Slicing a valley into transverse oscillators

(a) A particle in two dimensions has H = −∇² + V with V = x⁴ − 4x² + (x⁴/2 + 1)²y² (ħ²/2m = 1). E₀ is its lowest energy. Bound E₀ from below by solving for y at fixed x, and from above by a trial state.
(b) As in (a), with V = x⁴ − 4x² + (2x⁴ + 1)²y².
(c) As in (a), with V = x⁴ − 4x² + (4x⁴ + 1)²y².

Bounds are rounded outwards (lower ones down, upper ones up). Gaps and percentages come from the rounded numbers as printed.

(a) At fixed x the y oscillator has energy at least x⁴/2 + 1. So E₀ is at least the lowest level of a particle on the line, for which now V = 3x⁴/2 − 4x² + 1. Its ground state is even, so work on x > 0. For real W(x), integrating ‖ψ′ + Wψ‖² by parts gives H = A†A + U, with A = d/dx + W and U = V + W′ − W² (W(0) = 0 leaves no boundary term). As A†A ≥ 0, E₀ ≥ inf U, and a number lies under U if the difference can be written with no negative term.

With W = ax², U = (3/2 − a²)x⁴ − 4x² + 2ax + 1, and inf U is largest near a = 0.554. For W = x²/2,
  W′ = x and W² = x⁴/4
  U = 5x⁴/4 − 4x² + x + 1
  U + 1 = 5x⁴/4 − 4x² + x + 2 = (x − 6/5)²(5x²/4 + 3x + 25/18) + x²/90 + x/75 ≥ 0
so E₀ ≥ −1.

With W = bx² + ax, U = (3/2 − b²)x⁴ − 2abx³ − (a² + 4)x² + 2bx + a + 1, and inf U is largest near a = −0.929 and b = 1.22. For W = 6x²/5 − 19x/20,
  W′ = 12x/5 − 19/20 and W² = 36x⁴/25 − 57x³/25 + 361x²/400
  U = 3x⁴/50 + 57x³/25 − 1961x²/400 + 12x/5 + 1/20
  U + 1/6 = (x − 13/12)²(3x²/50 + 2016x/845 + 12/65) + 409x³/16900 + 73x²/6240 ≥ 0
so E₀ ≥ −1/6 > −0.17.

Upper bound, in the plane. Under ψ², let x and y be independent Gaussians with variances α and β, and means 0. The Gaussian has ⟨H⟩ = 1/(4α) + 1/(4β) + 3α² − 4α + β(105α⁴/4 + 3α² + 1), and α = 1/3 and β = 1/3 give E₀ ≤ 3/4 + 3/4 − 1 + 179/324 = 341/324 < 1.06.

So −0.17 ≤ E₀ ≤ 1.06, a gap of 28% of the zero-point energy (4.36). Numerically (uncertified) E₀ ≈ 0.359. On the same scale the lower bounds −1.00 and −0.17 miss it by 31% and 12%, and the upper by 16%. The problem on the line has its level near 0.267, so slicing causes 17% of the best lower bound's miss.

(b) At fixed x the y oscillator has energy at least 2x⁴ + 1. So E₀ is at least the lowest level of a particle on the line, for which now V = 3x⁴ − 4x² + 1.

With W = ax², U = (3 − a²)x⁴ − 4x² + 2ax + 1, and inf U is largest near a = 1.21. For W = 5x²/4,
  W′ = 5x/2 and W² = 25x⁴/16
  U = 23x⁴/16 − 4x² + 5x/2 + 1
  U − 7/8 = 23x⁴/16 − 4x² + 5x/2 + 1/8 = (x − 1)²(23x²/16 + 23x/8 + 1/16) + (1/4)(x − 1/2)² ≥ 0
so E₀ ≥ 7/8 > 0.87.

Upper bound, in the plane. The Gaussian has ⟨H⟩ = 1/(4α) + 1/(4β) + 3α² − 4α + β(420α⁴ + 12α² + 1), and α = 1/4 and β = 1/4 give E₀ ≤ 1 + 1 − 13/16 + 217/256 = 521/256 < 2.04.

So 0.87 ≤ E₀ ≤ 2.04, a gap of 22% of the zero-point energy (5.43). Numerically (uncertified) E₀ ≈ 1.432. On the same scale the lower bound misses it by 10%, and the upper by 11%. The problem on the line has its level near 1.265, so slicing causes 30% of the best lower bound's miss.

(c) At fixed x the y oscillator has energy at least 4x⁴ + 1. So E₀ is at least the lowest level of a particle on the line, for which now V = 5x⁴ − 4x² + 1.

With W = ax², U = (5 − a²)x⁴ − 4x² + 2ax + 1, and inf U is largest near a = 2.11. For W = 2x²,
  W′ = 4x and W² = 4x⁴
  U = x⁴ − 4x² + 4x + 1
  U − 1 = x⁴ − 4x² + 4x = x²(x − 1)² + 2x(x − 5/4)² + 7x/8 ≥ 0
so E₀ ≥ 1.

With W = bx² + ax, U = (5 − b²)x⁴ − 2abx³ − (a² + 4)x² + 2bx + a + 1, and inf U is largest near a = 0.525 and b = 1.29. For W = 5x²/4 + x/2,
  W′ = 5x/2 + 1/2 and W² = 25x⁴/16 + 5x³/4 + x²/4
  U = 55x⁴/16 − 5x³/4 − 17x²/4 + 5x/2 + 3/2
  U − 3/2 = 55x⁴/16 − 5x³/4 − 17x²/4 + 5x/2 = (55/16)x²(x − 3/4)² + (125/32)x(x − 4/5)² + 17x²/256 ≥ 0
so E₀ ≥ 3/2 = 1.5.

Upper bound, in the plane. The Gaussian has ⟨H⟩ = 1/(4α) + 1/(4β) + 3α² − 4α + β(1680α⁴ + 24α² + 1), and α = 1/6 and β = 1/3 give E₀ ≤ 3/2 + 3/4 − 7/12 + 80/81 = 215/81 < 2.66.

So 1.50 ≤ E₀ ≤ 2.66, a gap of 19% of the zero-point energy (6.04). Numerically (uncertified) E₀ ≈ 2.042. On the same scale the lower bounds 1.00 and 1.50 miss it by 17% and 9.0%, and the upper by 10%. The problem on the line has its level near 1.827, so slicing causes 40% of the best lower bound's miss.